A lower bound from an effective Hamiltonian: 6 electrons in 5 orbitals of 1,3,5-triazine

1,3,5-triazine (C₃H₃N₃, SMILES c1ncncn1, with its heavy atoms numbered from the left). Bond lengths in Å: C1–N2, C3–N4, N4–C5, C5–N6, C1–N6 1.32. We keep 6 electrons in 5 localized RHF/6-31G orbitals, and freeze the other 36. Filled in the mean field: 1 = sp(N4), 2 = π(C1–N6–C5), 3 = π(C3–N4–C5). Empty: 4 = π*(N2–C1–N6), 5 = π*(N4–C5–N6).
H = Σ h_pq E_pq + ½ Σ (pq|rs) (E_pq E_rs − δ_qr E_ps), where E_pq = a†_p↑ a_q↑ + a†_p↓ a_q↓. It is defined by these rounded integrals, in millihartree, with h_pq = h_qp and (pq|rs) = (qp|rs) = (rs|pq). Any others are small, and are set to zero.
h11 = −2660, h22 = −1895, h33 = −2390, h44 = −1306, h55 = −1848, h23 = −96, h24 = −104, h25 = 86, h34 = 140, h35 = −201, h45 = 90
(11|11) = 754, (11|22) = 213, (11|33) = 480, (11|44) = 197, (11|55) = 362, (22|22) = 460, (22|33) = 257, (22|44) = 379, (22|55) = 379, (33|33) = 459, (33|44) = 234, (33|55) = 379, (44|44) = 479, (44|55) = 280, (55|55) = 479
(13|13) = 38, (14|14) = 3, (15|15) = 19, (23|23) = 19, (24|24) = 80, (25|25) = 80, (34|34) = 18, (35|35) = 80, (45|45) = 32
(11|23) = 6, (11|24) = 10, (11|25) = −41, (11|34) = −62, (11|35) = 115, (11|45) = −38, (22|23) = 11, (22|24) = 64, (22|25) = 64, (22|34) = 16, (22|35) = −45, (22|45) = 61, (33|23) = 11, (33|24) = 8, (33|25) = −45, (33|34) = −44, (33|35) = 64, (33|45) = −27, (44|23) = −22, (44|24) = −37, (44|25) = 58, (44|34) = 39, (44|35) = −11, (44|45) = 19, (55|23) = 44, (55|24) = 58, (55|25) = −37, (55|34) = −21, (55|35) = −37, (55|45) = 19
(13|14) = −9, (13|15) = 25, (14|15) = −6, (23|24) = 15, (23|25) = −22, (23|34) = −5, (23|35) = −22, (24|25) = 28, (24|34) = −15, (24|35) = −12, (24|45) = 34, (25|34) = 10, (25|35) = 15, (25|45) = 34, (34|35) = −20, (34|45) = 7, (35|45) = −20

The aim is a lower bound on the lowest singlet level of one symmetry from a small matrix. The search is for the few configurations that have to be treated exactly. The exact low levels and their states were computed first, by diagonalization. No proof relies on them, but they were used to pose the problem, and help to choose the symmetry, where to start, which bounds to try or keep and when to stop. A ket such as |22u0d⟩ is the normalized, spin-adapted configuration with those occupations n1, n2, …, where u and d are single electrons that raise and lower the running spin by ½ (Condon–Shortley phases, creators in orbital order). Numbers are shown rounded, so 0.00 need not be exactly zero, and bounds are rounded outwards. Any number whose inputs aren't all shown comes from unrounded values, and a list of the lowest or largest may stop within a tie.

Setting up
Every term of H conserves the parity of n1. E₁ ≤ E₂ ≤ … are the levels of H on the 30 singlet configurations of 6 electrons with n1 even.
Measure energies from ⟨22200|H|22200⟩ = 2h11 + 2h22 + 2h33 + (11|11) + (22|22) + (33|33) + 4(11|22) + 4(11|33) + 4(22|33) − 2(13|13) − 2(23|23) = −2·2660 − 2·1895 − 2·2390 + 754 + 460 + 459 + 4·213 + 4·480 + 4·257 − 2·38 − 2·19 = −8531. The mean field of |22200⟩, F_pq = h_pq + Σ_r n_r [(pq|rr) − ½(pr|rq)], has F11 = −558, F22 = −514, F33 = −514, F44 = 213, F55 = 213, F23 = −62 and F45 = 80, with the rest at most 2 in size.
The lowest diagonal energies:
  |22200⟩ at 0
  ⟨22u0d|H|22u0d⟩ = F55 − F33 − (33|55) + 2(35|35) = 213 + 514 − 379 + 2·80 = 508 (π(C3–N4–C5) → π*(N4–C5–N6))
  ⟨2u2d0|H|2u2d0⟩ = F44 − F22 − (22|44) + 2(24|24) = 213 + 514 − 379 + 2·80 = 508 (π(C1–N6–C5) → π*(N2–C1–N6))
  ⟨2u20d|H|2u20d⟩ = F55 − F22 − (22|55) + 2(25|25) = 213 + 514 − 379 + 2·80 = 508 (π(C1–N6–C5) → π*(N4–C5–N6))
  |22ud0⟩ at 529

Round 1
Gershgorin's theorem, with positive weights w, comes from a square (w_g c_f ± w_f c_g)² in the amplitudes of each two coupled configurations. Outside a chosen model space, it puts H above the diagonal matrix G_f = H_ff − R_f/w_f, with R_f = Σ |H_fg| w_g over the others outside. If the model space has m configurations, then by min-max level m + 1 is at least the lowest row G_f.
Take |22200⟩ as the model space. To reach a target t, start at w = 1 and keep raising each weight to the first whole number above R_f/(H_ff − t).
Take the target t = 0.6 H_ff − 350, the best for the fold below of ten that were tried, each raised by bisection as far as limited weights allow. 11 rows fall short, the worst needing 692/553 = 1.3 for |22u0d⟩, 856/562 = 1.5 for |22ud0⟩ and 1082/670 = 1.6 for |2udud⟩. The weights settle at 35 for |22ud0⟩ and |2udud⟩; 28 for |22u0d⟩; 25 for |2u2d0⟩ and |220ud⟩; 24 for |2ud20⟩ and |22020⟩; 5 to 22 for 22 more. For example:
  |22ud0⟩: 529 − (112·35 to |2udud⟩ + 115·24 to |22020⟩ + 12841 to 18 others)/35 = −29
Let i and j run over a model space, and on the span of the other configurations let H be at least a diagonal matrix with entries b_f > e. Completing the square in their amplitudes folds them into the effective Hamiltonian M_ij = H_ij − Σ_f H_if H_fj/(b_f − e) (Löwdin's partitioning). As H − e has no more negative eigenvalues than M − e, and M falls as e rises, level k is at least the lesser of e and M's k-th eigenvalue.
Fold into |22200⟩, with b_f = 0.6 H_ff − 350 and e = −73. This e is a round value near the best one, which was found numerically. The largest terms:
  |22002⟩: coupling 80; H_ff = 1036, b_f − e = 345
  |20220⟩: coupling 80; H_ff = 1037, b_f − e = 345
  |202ud⟩: coupling 40; H_ff = 870, b_f − e = 245
  |20202⟩: coupling 80; H_ff = 1037, b_f − e = 345
Then:
  M11 = 0 − 80²/345 − 80²/345 − 80²/345 − … = −73.8
So E₁ ≥ −73.8.
A configuration with the coupling v to M's eigenvector costs the bound v²/(b_f − e), against a second-order estimate of v²/(H_ff − e). Moving it into the model space should save about the difference, but moving in a low configuration may instead raise every b_f.
Candidates:
  |22ud0⟩: H_ff = 529, v = −2.8, cost 0.20, estimate 0.013
  |22u0d⟩: H_ff = 508, v = 0, cost 0, estimate 0
  |22002⟩: H_ff = 1036, v = 80, cost 19, estimate 5.8
  |20220⟩: H_ff = 1037, v = 80, cost 19, estimate 5.8
  |20202⟩: H_ff = 1037, v = 80, cost 19, estimate 5.8
Moving in each pair, with a new scan of the targets for each:
  |22ud0⟩ and |22u0d⟩, with t = 0.5 H_ff − 120: E₁ ≥ −56.7
  |22ud0⟩ and |22002⟩, with t = 0.5 H_ff − 140: E₁ ≥ −52.8
  |22ud0⟩ and |20220⟩, with t = 0.5 H_ff − 140: E₁ ≥ −51.3
  |22ud0⟩ and |20202⟩, with t = 0.4 H_ff − 60: E₁ ≥ −50.9
  |22u0d⟩ and |22002⟩, with t = 0.6 H_ff − 280: E₁ ≥ −55.1
  |22u0d⟩ and |20220⟩, with t = 0.5 H_ff − 180: E₁ ≥ −57.2
  |22u0d⟩ and |20202⟩, with t = 0.5 H_ff − 200: E₁ ≥ −57.1
  |22002⟩ and |20220⟩, with t = 0.4 H_ff − 110: E₁ ≥ −51.0
  |22002⟩ and |20202⟩, with t = 0.5 H_ff − 210: E₁ ≥ −49.2
  |20220⟩ and |20202⟩, with t = 0.5 H_ff − 220: E₁ ≥ −49.0

Round 2
Take |22200⟩, |20220⟩ and |20202⟩ as the model space.
Take the target t = 0.5 H_ff − 220. Seven rows fall short, the worst needing 660/474 = 1.4 for |22u0d⟩, 835/484.5 = 1.7 for |22ud0⟩ and 1060/620 = 1.7 for |2udud⟩. The weights settle at 39 for |22ud0⟩; 37 for |2udud⟩; 32 for |22u0d⟩; 25 for |220ud⟩; 23 for |2u2d0⟩ and |22002⟩; 22 for |22020⟩; 4 to 21 for 20 more. For example:
  |22ud0⟩: 529 − (112·37 to |2udud⟩ + 115·22 to |22020⟩ + 12157 to 17 others)/39 = 46
Fold into |22200⟩, |20220⟩ and |20202⟩, with b_f = 0.5 H_ff − 220 and e = −49. The largest terms:
  |22u0d⟩: couplings 0, 0, 31; H_ff = 508, b_f − e = 83
  |22002⟩: couplings 80, 0, 19; H_ff = 1036, b_f − e = 347
  |2u2d0⟩: couplings 1.4, −141, 48; H_ff = 508, b_f − e = 83
  |2u20d⟩: couplings 0, 48, −143; H_ff = 508, b_f − e = 83
  |2ud20⟩: couplings 21, −144, 0; H_ff = 1081, b_f − e = 369.5
Then:
  M11 = 0 − 80²/347 − 40²/264 − 38²/307 − … = −35.7
  M22 = 1037 − 141²/83 − 144²/369.5 − 48²/83 − … = 686.6
  M33 = 1037 − 143²/83 − 48²/83 − 31²/83 − … = 740.8
  M23 = 32 + 48·143/83 + 141·48/83 + 28·58/445.5 + … = 198.6
  M13 = 80 − 80·19/347 − 38·17/307 − 40·7.1/264 + … = 71.7
M's lower triangle:
  |22200⟩: −35.7
  |20220⟩: 85.7, 686.6
  |20202⟩: 71.68, 198.56, 740.78
Its eigenvalues are −48.9, 513.8 and 926.75. So E₁ ≥ −49.
The eigenvector for E₁ is (0.99, −0.10, −0.07). Candidates:
  |22ud0⟩: H_ff = 529, v = −0.73, cost 0.006, estimate 0.001
  |22u0d⟩: H_ff = 508, v = −2.0, cost 0.050, estimate 0.007
  |22002⟩: H_ff = 1036, v = 78, cost 18, estimate 5.6
  |2uudd⟩: H_ff = 956, v = 35, cost 3.9, estimate 1.2
  |202ud⟩: H_ff = 870, v = 38, cost 5.5, estimate 1.6
Moving in each pair, with a new scan of the targets for each:
  |22ud0⟩ and |22u0d⟩, with t = 240: E₁ ≥ −37.7
  |22ud0⟩ and |22002⟩, with t = 0.5 H_ff − 80: E₁ ≥ −34.6
  |22ud0⟩ and |2uudd⟩, with t = 0.5 H_ff − 100: E₁ ≥ −39.0
  |22ud0⟩ and |202ud⟩, with t = 0.5 H_ff − 120: E₁ ≥ −38.9
  |22u0d⟩ and |22002⟩, with t = 0.5 H_ff − 140: E₁ ≥ −35.7
  |22u0d⟩ and |2uudd⟩, with t = 0.5 H_ff − 140: E₁ ≥ −43.0
  |22u0d⟩ and |202ud⟩, with t = 0.4 H_ff − 60: E₁ ≥ −43.2
  |22002⟩ and |2uudd⟩, with t = 0.5 H_ff − 150: E₁ ≥ −36.6
  |22002⟩ and |202ud⟩, with t = 0.4 H_ff − 80: E₁ ≥ −35.5
  |2uudd⟩ and |202ud⟩, with t = 0.5 H_ff − 180: E₁ ≥ −40.7

Round 3
Take |22200⟩, |20220⟩, |20202⟩, |22ud0⟩ and |22002⟩ as the model space.
Take the target t = 0.5 H_ff − 80. 10 rows fall short, the worst needing 451/334 = 1.35 for |22u0d⟩, 935/480 = 1.9 for |2udud⟩ and 1134/836 = 1.4 for |022ud⟩. The weights settle at 40 for |2udud⟩; 31 for |22u0d⟩; 28 for |2u2d0⟩; 27 for |2u20d⟩; 23 for |2ud20⟩; 21 for |2ud02⟩ and |2uudd⟩; 5 to 20 for 18 more. For example:
  |2udud⟩: 800 − (97.6·23 to |2ud20⟩ + 97.6·21 to |2ud02⟩ + 14881 to 15 others)/40 = 321
Fold into |22200⟩, |20220⟩, |20202⟩, |22ud0⟩ and |22002⟩, with b_f = 0.5 H_ff − 80 and e = −34.6. The largest terms:
  |22u0d⟩: couplings 0, 0, 31, 67, −143; H_ff = 508, b_f − e = 209
  |220ud⟩: couplings −28, 0, 0, −68, 188; H_ff = 1097, b_f − e = 503
  |2u2d0⟩: couplings 1.4, −141, 48, 54, 0; H_ff = 508, b_f − e = 209
  |2u20d⟩: couplings 0, 48, −143, 20, 31; H_ff = 508, b_f − e = 209
  |2ud20⟩: couplings 21, −144, 0, 39, 0; H_ff = 1081, b_f − e = 495
  |2udud⟩: couplings 2, 12, −10, −112, 12; H_ff = 800, b_f − e = 355
Then:
  M11 = 0 − 40²/390 − 38²/433 − 28²/503 − … = −12.2
  M22 = 1037 − 141²/209 − 144²/495 − 48²/209 − … = 871.3
  M33 = 1037 − 143²/209 − 48²/209 − 58²/571 − … = 915.9
  M44 = 529 − 112²/355 − 67²/209 − 115²/701 − … = 397.6
  M23 = 32 + 48·143/209 + 141·48/209 + 28·58/571 + … = 98.9
M's lower triangle:
  |22200⟩: −12.2
  |20220⟩: 84.0, 871.26
  |20202⟩: 77.5, 98.9, 915.89
  |22ud0⟩: −20.5, 19.3, −7.1, 397.6
  |22002⟩: 86.7, −19.62, 62.56, 37.0, 835.6
Its eigenvalues are −34.6, 395.0, 760.2, 867.2 and 1020.25. So E₁ ≥ −34.6.

A trial state for E₁
Let ψ be the normalized lowest state in a trial space of selected configurations, with the mean μ (an upper bound), the residual r = (H − μ)ψ and the variance σ² = |r|². Select |22200⟩, |20220⟩, |20202⟩, |22ud0⟩ and |22002⟩. Then μ = −17.6 and σ² = 6710. Here ψ = 0.99|22200⟩ − 0.07|22002⟩ − 0.07|20220⟩ − 0.07|20202⟩ + ….
The largest |r| are 42 on |220ud⟩, 38 on |202ud⟩ and 33 on |2uudd⟩. Totals above each cut:
  above 30: four configurations, gain 5.3, share 79%
  above 10: eight configurations, gain 6.2, share 95%
  above 5: 13 configurations, gain 6.5, share 99.3%
Here the gains are second-order estimates, and the shares are parts of |r|². Add all above 10, and then any whose new residuals are above it, which takes the trial space from five to 17 configurations. Then μ = −25.9 and σ² = 203.

Result
So E₁ lies in [−34.6, −25.9], a window of 8.7. Diagonalization gives E₁ = −26.07 and E₂ = 317 (computed).

A second case: 6 electrons in a triplet, with the same Hamiltonian

The aim is a lower bound on the lowest triplet level of one symmetry from a small matrix. The search is for the few configurations that have to be treated exactly. Again the exact levels and states were used to pose the problem, and help to choose the symmetry, where to start, which bounds to try or keep and when to stop.

Setting up
Every term of H conserves the parity of n1. E₁ ≤ E₂ ≤ … are the levels of H on the 21 triplet configurations of 6 electrons with n1 even.
Measure energies from ⟨22u0u|H|22u0u⟩ = −8183. The mean field of |22u0u⟩ has F11 = −666.5, F22 = −422.5, F33 = −404.5, F44 = 252, F55 = 113.5, F23 = −31, F24 = 31.5, F25 = 15.5, F34 = 9, F35 = −50.5 and F45 = 106.5.
The lowest diagonal energies:
  |22u0u⟩ at 0, |2u2u0⟩ at 0, |2u20u⟩ at 0, |22uu0⟩ at 145

Round 1
Take |22u0u⟩ as the model space.
Take the target t = 0.3 H_ff − 190, the best for the fold below of ten that were tried, each raised by bisection as far as limited weights allow. Six rows fall short, the worst needing 423/190 = 2.2 for |2u2u0⟩, 622/291.5 = 2.1 for |22uu0⟩ and 616/462 = 1.3 for |2uduu⟩. The weights settle at 34 for |2u2u0⟩; 31 for |22uu0⟩; 19 for |2uduu⟩; 16 for |2u20u⟩ and |2uuud⟩; 12 for |2uudu⟩; 2 to 11 for 12 more; 1 elsewhere. For example:
  |2u2u0⟩: 0 − (84·31 to |22uu0⟩ + 80·11 to |2u0u2⟩ + 2935 to 13 others)/34 = −189
Fold into |22u0u⟩, with b_f = 0.3 H_ff − 190 and e = −222. This e is a round value near the best one, which was found numerically. The largest terms:
  |22uu0⟩: coupling 107; H_ff = 145, b_f − e = 75.5
  |2u20u⟩: coupling 18; H_ff = 0, b_f − e = 32
  |2uudu⟩: coupling −42; H_ff = 416, b_f − e = 157
  |20u2u⟩: coupling 80; H_ff = 932, b_f − e = 312
Then:
  M11 = 0 − 107²/75.5 − 80²/312 − 42²/157 − … = −222.53
So E₁ ≥ −222.6.
Candidates:
  |22uu0⟩: H_ff = 145, v = 107, cost 152, estimate 31
  |2u2u0⟩: H_ff = 0, v = 0, cost 0, estimate 0
  |2uudu⟩: H_ff = 416, v = −42, cost 11, estimate 2.8
  |20u2u⟩: H_ff = 932, v = 80, cost 21, estimate 5.5
Moving in each pair, with a new scan of the targets for each:
  |22uu0⟩ and |2u2u0⟩, with t = 0.4 H_ff − 80: E₁ ≥ −141.8
  |22uu0⟩ and |2uudu⟩, with t = −90: E₁ ≥ −161.7
  |22uu0⟩ and |20u2u⟩, with t = −90: E₁ ≥ −165.7
  |2u2u0⟩ and |2uudu⟩, with t = 0.2 H_ff − 60: E₁ ≥ −176.2
  |2u2u0⟩ and |20u2u⟩, with t = 0.2 H_ff − 70: E₁ ≥ −179.9
  |2uudu⟩ and |20u2u⟩, with t = 0.2 H_ff − 150: E₁ ≥ −203.9

Round 2
Take |22u0u⟩, |22uu0⟩ and |2u2u0⟩ as the model space.
Take the target t = 0.4 H_ff − 80. Four rows fall short, the worst needing 207/80 = 2.6 for |2u20u⟩, 517/313 = 1.7 for |2uduu⟩ and 493/330 = 1.5 for |2uudu⟩. The weights settle at 29 for |2u20u⟩; 17 for |2uduu⟩; 16 for |2uudu⟩; 14 for |2uuud⟩; 12 for |2uu02⟩; 10 for |202uu⟩ and |2uu20⟩; 2 to 9 for 9 more; 1 elsewhere. For example:
  |2u20u⟩: 0 − (24·17 to |2uduu⟩ + 39·10 to |202uu⟩ + 1458 to 11 others)/29 = −78
Fold into |22u0u⟩, |22uu0⟩ and |2u2u0⟩, with b_f = 0.4 H_ff − 80 and e = −141.8. The largest terms:
  |220uu⟩: couplings 41, 82, −22; H_ff = 685, b_f − e = 336
  |2uuud⟩: couplings 39, 94, −14; H_ff = 477, b_f − e = 253
  |2uduu⟩: couplings −16, 64, 35; H_ff = 388, b_f − e = 217
  |20u2u⟩: couplings 80, −28, 10; H_ff = 932, b_f − e = 435
  |20uu2⟩: couplings −28, 80, −15; H_ff = 849, b_f − e = 401
Then:
  M11 = 0 − 80²/435 − 42²/228 − 39²/253 − … = −48.0
  M22 = 145 − 94²/253 − 82²/336 − 64²/217 − … = 37.0
  M33 = 0 − 80²/434 − 40²/245 − 19²/62 − … = −42.6
  M12 = 107 − 39·94/253 − 41·82/336 + 28·80/401 + … = 101.8
  M13 = 0 − 18·19/62 + 34·36/340 + 41·22/336 + … = 4.4
M's lower triangle:
  |22u0u⟩: −48.0
  |22uu0⟩: 101.76, 36.99
  |2u2u0⟩: 4.35, 86.9, −42.6
Its eigenvalues are −141.7, −49.1 and 137.2. So E₁ ≥ −141.8.
The eigenvector for E₁ is (0.63, −0.60, 0.50). Candidates:
  |2u20u⟩: H_ff = 0, v = 20.7, cost 7.0, estimate 3.0
  |2uduu⟩: H_ff = 388, v = −31, cost 4.5, estimate 1.8
  |2u0u2⟩: H_ff = 931, v = 55, cost 7.0, estimate 2.8
  |20u2u⟩: H_ff = 932, v = 72, cost 12, estimate 4.8
  |20uu2⟩: H_ff = 849, v = −73, cost 13, estimate 5.4
Moving in each pair, with a new scan of the targets for each:
  |2u20u⟩ and |2uduu⟩, with t = 0.7 H_ff − 150: E₁ ≥ −123.4
  |2u20u⟩ and |2u0u2⟩, with t = 0.7 H_ff − 170: E₁ ≥ −127.2
  |2u20u⟩ and |20u2u⟩, with t = 0.6 H_ff − 110: E₁ ≥ −126.0
  |2u20u⟩ and |20uu2⟩, with t = 0.5 H_ff − 70: E₁ ≥ −127.2
  |2uduu⟩ and |2u0u2⟩, with t = −60: E₁ ≥ −129.3
  |2uduu⟩ and |20u2u⟩, with t = 0.5 H_ff − 50: E₁ ≥ −124.7
  |2uduu⟩ and |20uu2⟩, with t = 0.5 H_ff − 60: E₁ ≥ −125.8
  |2u0u2⟩ and |20u2u⟩, with t = 0.5 H_ff − 70: E₁ ≥ −127.6
  |2u0u2⟩ and |20uu2⟩, with t = 0.5 H_ff − 80: E₁ ≥ −128.8
  |20u2u⟩ and |20uu2⟩, with t = 0.4 H_ff − 60: E₁ ≥ −129.3

Round 3
Take |22u0u⟩, |22uu0⟩, |2u2u0⟩, |2u20u⟩ and |2uduu⟩ as the model space.
Take the target t = 0.7 H_ff − 150. Four rows fall short, the worst needing 418/275 = 1.5 for |2uudu⟩, 460/293 = 1.6 for |2uuud⟩ and 549/480 = 1.1 for |022uu⟩. The weights settle at 32 for |2uuud⟩; 31 for |2uudu⟩; 24 for |2uu20⟩; 23 for |2uu02⟩; 20 for |2u0u2⟩ and |20u2u⟩; 18 for |2u02u⟩; 6 to 13 for 9 more. For example:
  |2uuud⟩: 477 − (84·24 to |2uu20⟩ + 75·23 to |2uu02⟩ + 5539 to 9 others)/32 = 187
Fold into |22u0u⟩, |22uu0⟩, |2u2u0⟩, |2u20u⟩ and |2uduu⟩, with b_f = 0.7 H_ff − 150 and e = −123.4. The largest terms:
  |220uu⟩: couplings 41, 82, −22, 5, −72; H_ff = 685, b_f − e = 453
  |2uuud⟩: couplings 39, 94, −14, 23, 0; H_ff = 477, b_f − e = 307
  |2uudu⟩: couplings −42, −8.6, 3.7, −21, 54; H_ff = 416, b_f − e = 265
  |2u0u2⟩: couplings 10, −15, 80, 20, −78; H_ff = 931, b_f − e = 625
  |202uu⟩: couplings −15, −22, 40, −39, −72; H_ff = 458, b_f − e = 294
  |20u2u⟩: couplings 80, −28, 10, 15, 42; H_ff = 932, b_f − e = 626
Then:
  M11 = 0 − 80²/626 − 42²/265 − 39²/307 − … = −31.7
  M22 = 145 − 94²/307 − 82²/453 − 80²/568 − … = 76.5
  M33 = 0 − 80²/625 − 40²/294 − 36²/460 − … = −23.1
  M44 = 0 − 39²/294 − 23²/307 − 21²/265 − … = −11.1
  M35 = 34.6 + 80·78/625 + 40·72/294 − 22·72/453 + … = 55.5
M's lower triangle:
  |22u0u⟩: −31.7
  |22uu0⟩: 97.9, 76.5
  |2u2u0⟩: 6.3, 94.0, −23.1
  |2u20u⟩: 7.2, −10.8, 20.68, −11.14
  |2uduu⟩: −12.8, 84.6, 55.5, 23.9, 323.4
Its eigenvalues are −123.4, −41.9, −6.1, 135.5 and 369.8. So E₁ ≥ −123.4.
The eigenvector for E₁ is (0.61, −0.58, 0.50, −0.20, 0.08). Candidates:
  |2uuud⟩: H_ff = 477, v = −42, cost 5.7, estimate 2.9
  |2uudu⟩: H_ff = 416, v = −10.7, cost 0.43, estimate 0.21
  |20u2u⟩: H_ff = 932, v = 70, cost 7.8, estimate 4.6
  |20uu2⟩: H_ff = 849, v = −70.4, cost 8.7, estimate 5.1
Moving in each pair, with a new scan of the targets for each, but keeping equal weights where they do nearly as well:
  |2uuud⟩ and |2uudu⟩, with equal weights: E₁ ≥ −114.61
  |2uuud⟩ and |20u2u⟩, with equal weights: E₁ ≥ −114.60
  |2uuud⟩ and |20uu2⟩, with equal weights: E₁ ≥ −114.43
  |2uudu⟩ and |20u2u⟩, with t = 0.6 H_ff: E₁ ≥ −115.94
  |2uudu⟩ and |20uu2⟩, with t = 0.5 H_ff + 60: E₁ ≥ −117.10
  |20u2u⟩ and |20uu2⟩, with t = 0.6 H_ff − 40: E₁ ≥ −116.64

Round 4
Take |22u0u⟩, |22uu0⟩, |2u2u0⟩, |2u20u⟩, |2uduu⟩, |2uuud⟩ and |20uu2⟩ as the model space. Equal weights give:
  |2uudu⟩: 416 − (88.998 to |20u2u⟩ + 70.22 to |2u02u⟩ + 62.87 to |2uu02⟩ + 122.066 to 7 others) = 71.85
  |202uu⟩: 458 − (22 to |2u0u2⟩ + 19 to |220uu⟩ + 12 to |2uudu⟩ + 28 to 4 others) = 377
  |2uu02⟩: 467 − (63 to |2uudu⟩ + 34 to |20u2u⟩ + 32 to |2uu20⟩ + 45 to 6 others) = 293
The other 11 rows are at least 416. So E₈ ≥ 71.
Fold into |22u0u⟩, |22uu0⟩, |2u2u0⟩, |2u20u⟩, |2uduu⟩, |2uuud⟩ and |20uu2⟩, with b_f = G_f and e = −114.43. The largest terms:
  |220uu⟩: couplings 41, 82, −22, 5, −72, −17, −22; H_ff = 685, b_f − e = 569
  |2uu20⟩: couplings 34, −49, −36, −7, 34, 84, 34; H_ff = 695, b_f − e = 531
  |2uudu⟩: couplings −42, −8.6, 3.7, −21, 54, 45, 29; H_ff = 416, b_f − e = 186
  |2uu02⟩: couplings −14, 34, 20, 14, −34, 75, −11; H_ff = 467, b_f − e = 408
  |2u0u2⟩: couplings 10, −15, 80, 20, −78, 85, −18; H_ff = 931, b_f − e = 723
  |202uu⟩: couplings −15, −22, 40, −39, −72, 17, 20; H_ff = 458, b_f − e = 491
  |20u2u⟩: couplings 80, −28, 10, 15, 42, −39, −31; H_ff = 932, b_f − e = 760
Then:
  M11 = 0 − 42²/186 − 80²/760 − 41²/569 − … = −24.71
  M22 = 145 − 82²/569 − 49²/531 − 34²/408 − … = 121.74
  M33 = 0 − 80²/723 − 40²/491 − 36²/531 − … = −17.49
  M44 = 0 − 39²/491 − 21²/186 − 20²/723 − … = −7.40
  M35 = 34.65 + 80·78/723 + 40·72/491 − 22·72/569 + … = 50.38
M's lower triangle:
  |22u0u⟩: −24.71
  |22uu0⟩: 105.71, 121.737
  |2u2u0⟩: 4.136, 86.44, −17.485
  |2u20u⟩: 10.38, −4.04, 18.66, −7.40
  |2uduu⟩: −6.148, 79.16, 50.38, 29.23, 333.392
  |2uuud⟩: 51.87, 100.42, −23.826, 27.00, −1.17, 423.95
  |20uu2⟩: −18.34, 87.92, −12.80, −5.03, −41.10, −48.12, 838.76
Its lowest eigenvalues are −114.43, −37.16, −4.77, 129.93 and 366.20. So E₁ ≥ −114.43.

A trial state for E₁
Select |22u0u⟩, |22uu0⟩, |2u2u0⟩, |2u20u⟩, |2uduu⟩, |2uuud⟩ and |20uu2⟩. Then μ = −96.3 and σ² = 11300. Here ψ = 0.63|22u0u⟩ − 0.52|22uu0⟩ + 0.50|2u2u0⟩ − 0.24|2u20u⟩ + 0.07|20uu2⟩ + 0.07|2uduu⟩ + 0.07|2uuud⟩.
The largest |r| are 65 on |20u2u⟩, 48 on |2u0u2⟩ and 42 on |2uu20⟩. Add all above 30, and then any whose new residuals are above it, which takes the trial space from seven to 12 configurations. Then μ = −108.3 and σ² = 1520.

Result
So E₁ lies in [−114.43, −108.3], a window of 6.13. Diagonalization gives E₁ = −111.13 and E₂ = −33 (computed).